The fourth electron miniband of a nonpolar ZnO/MgZnO superlattice with eight layers in 15.9 nm

At zero in-plane momentum, an electron's envelope u(z) has H = −(d/dz) p (d/dz) + V, with p = (38.1/m) meV nm² for a relative mass m. These model layers repeat without end:

layer | material | d (nm) | V (meV) | m
1 | Mg0.3Zn0.7O | 0.8 | 420 | 0.3
2 | ZnO | 3.5 | 0 | 0.24
3 | Mg0.3Zn0.7O | 0.8 | 420 | 0.3
4 | Mg0.1Zn0.9O | 2.5 | 140 | 0.26
5 | Mg0.3Zn0.7O | 1 | 420 | 0.3
6 | ZnO | 3.5 | 0 | 0.24
7 | Mg0.3Zn0.7O | 0.8 | 420 | 0.3
8 | ZnO | 3 | 0 | 0.24

Enclose miniband 4 for all Bloch vectors, in meV.

All bounds are rounded outwards (lower ones down, upper ones up). Widths, gaps and percentages come from the printed bounds.

A free (Neumann) cut lets u jump, so it can only lower the levels. A hard (Dirichlet) one forces u = 0, and can only raise them. Neither leaves any dependence on the Bloch vector. Cutting all eight interfaces leaves boxes with levels V + p(jπ/d)², from j = 0 if free and j = 1 if hard. Here p ≈ 127.0, 158.8, 127.0, 146.54, 127.0, 158.8, 127.0, 158.8 and pπ²/d² ≈ 1958, 127.9, 1958, 231.4, 1253, 127.9, 1958, 174.1. Rounded outwards, the free levels start 0, 0, 0, 127, 127 and the hard ones 128, 128, 175, 372, 512.

Cutting through the middles of layers 1, 3, 5 and 7 leaves four wells.

between layers | lowest free levels ≥ | lowest hard levels ≤
1 and 3 | 48.9, 204.3 | 82.8, 332.4
3 and 5 | 196.5, 391.3 | 265.1, 642.2
5 and 7 | 51.1, 209.0 | 80.3, 322.2
7 and 1 | 59.0, 249.5 | 105.7, 425.2

Sorted, these put miniband 4 in [196.5, 265.1] and miniband 5 above 204.3, which doesn't separate them.

Each level is certified by a count. A layer's solution with end values u and w gives ⟨H − E⟩ = a(u² + w²) − 2buw, where q = √(|E − V|/p), a = pq cot qd and b = pq/sin qd (hyperbolic if E < V). Adding these forms gives an exact Schur complement, a cyclic matrix in which neighbouring interfaces couple by −b (the last by +b if u is antiperiodic). So the levels below E number Σ ⌊qd/π⌋, over layers with E > V, plus that matrix's negative pivots (Wittrick–Williams).

By Floquet theory the bottom of miniband 4 is the fourth antiperiodic level. At E = 206.7, with p and q unrounded in the later columns:

layer | E − V | q | qd | a | b
1 | −213.3 | 1.2960 | 1.037 | 211.93 | 133.51
2 | 206.7 | 1.1411 | 3.994 | 158.44 | −240.66
3 | −213.3 | 1.2960 | 1.037 | 211.93 | 133.51
4 | 66.7 | 0.6747 | 1.687 | −11.51 | 99.53
5 | −213.3 | 1.2960 | 1.296 | 191.23 | 97.36
6 | 206.7 | 1.1411 | 3.994 | 158.44 | −240.66
7 | −213.3 | 1.2960 | 1.037 | 211.93 | 133.51
8 | 206.7 | 1.1411 | 3.423 | 626.12 | −651.79

From the interface before layer 1, the diagonal is 838.05, 370.37, 370.37, 200.42, 179.72, 349.67, 370.37, 838.05 and the corner entry −651.79. These rounded entries have pivots 838, 349, 204, 113, 92.2, 247, 136, 2.5, of the same signs as the exact ones, so the count is 3 + 0 = 3 and the bottom is above 206.7.

The top of miniband 4 is the fourth periodic level. At E = 212.7:

layer | E − V | q | qd | a | b
1 | −207.3 | 1.2776 | 1.022 | 210.527 | 134.144
2 | 212.7 | 1.1575 | 4.051 | 142.933 | −232.800
3 | −207.3 | 1.2776 | 1.022 | 210.527 | 134.144
4 | 72.7 | 0.7044 | 1.761 | −19.860 | 105.108
5 | −207.3 | 1.2776 | 1.278 | 189.586 | 98.059
6 | 212.7 | 1.1575 | 4.051 | 142.933 | −232.800
7 | −207.3 | 1.2776 | 1.022 | 210.527 | 134.144
8 | 212.7 | 1.1575 | 3.473 | 534.808 | −565.496

From the interface before layer 1, the diagonal is 745.335, 353.460, 353.460, 190.667, 169.726, 332.519, 353.460, 745.335 and the corner entry 565.496. These rounded entries have pivots 745, 329, 189, 95.4, 53.9, 154, 2.0, −105, of the same signs as the exact ones, so the count is 3 + 1 = 4 and the top is below 212.7.

Bisecting on the same count gives the levels for each choice of cut:

cut at | bottom ≥ | top ≤ | excess over the last row's width | time
every interface | 127 | 372 | 4039% | –
every barrier | 196.5 | 265.1 | 1059% | 0.6 s
middle of layer 1 only | 203.6 | 214.6 | 86% | 0.1 s on average
middle of layer 2 only | 91 | 229 | 2231% | –
middle of layer 3 only | 203.2 | 225.6 | 278% | –
middle of layer 4 only | 206.0 | 231.2 | 326% | –
middle of layer 5 only | 203.9 | 219.8 | 169% | –
middle of layer 6 only | 91 | 231 | 2265% | –
middle of layer 7 only | 205.48 | 212.90 | 25% | –
middle of layer 8 only | 87 | 232 | 2349% | –
no cut | 206.76 | 212.68 | – | 83 ms

The free cut in layer 3 loses about 3.6 at the bottom. Adding γu² just after it and subtracting γu² just before it changes nothing in the uncut crystal, but makes the bound 205.67 at γ = 18, 206.76 at γ = 35 and 199.23 at γ = 70 meV nm. These γ are chosen from the uncut crystal's edge state, as about half, once and twice its p(du/dz)/u ≈ 35.1 there.

With no cut, the bottom is also at most 206.77 and the top at least 212.67, so the width lies in [5.90, 5.92]. Miniband 3 ends in [87.61, 87.62], so the gap below lies in [119.14, 119.16]. Miniband 5 starts in [231.48, 231.49], so the gap above lies in [18.80, 18.82].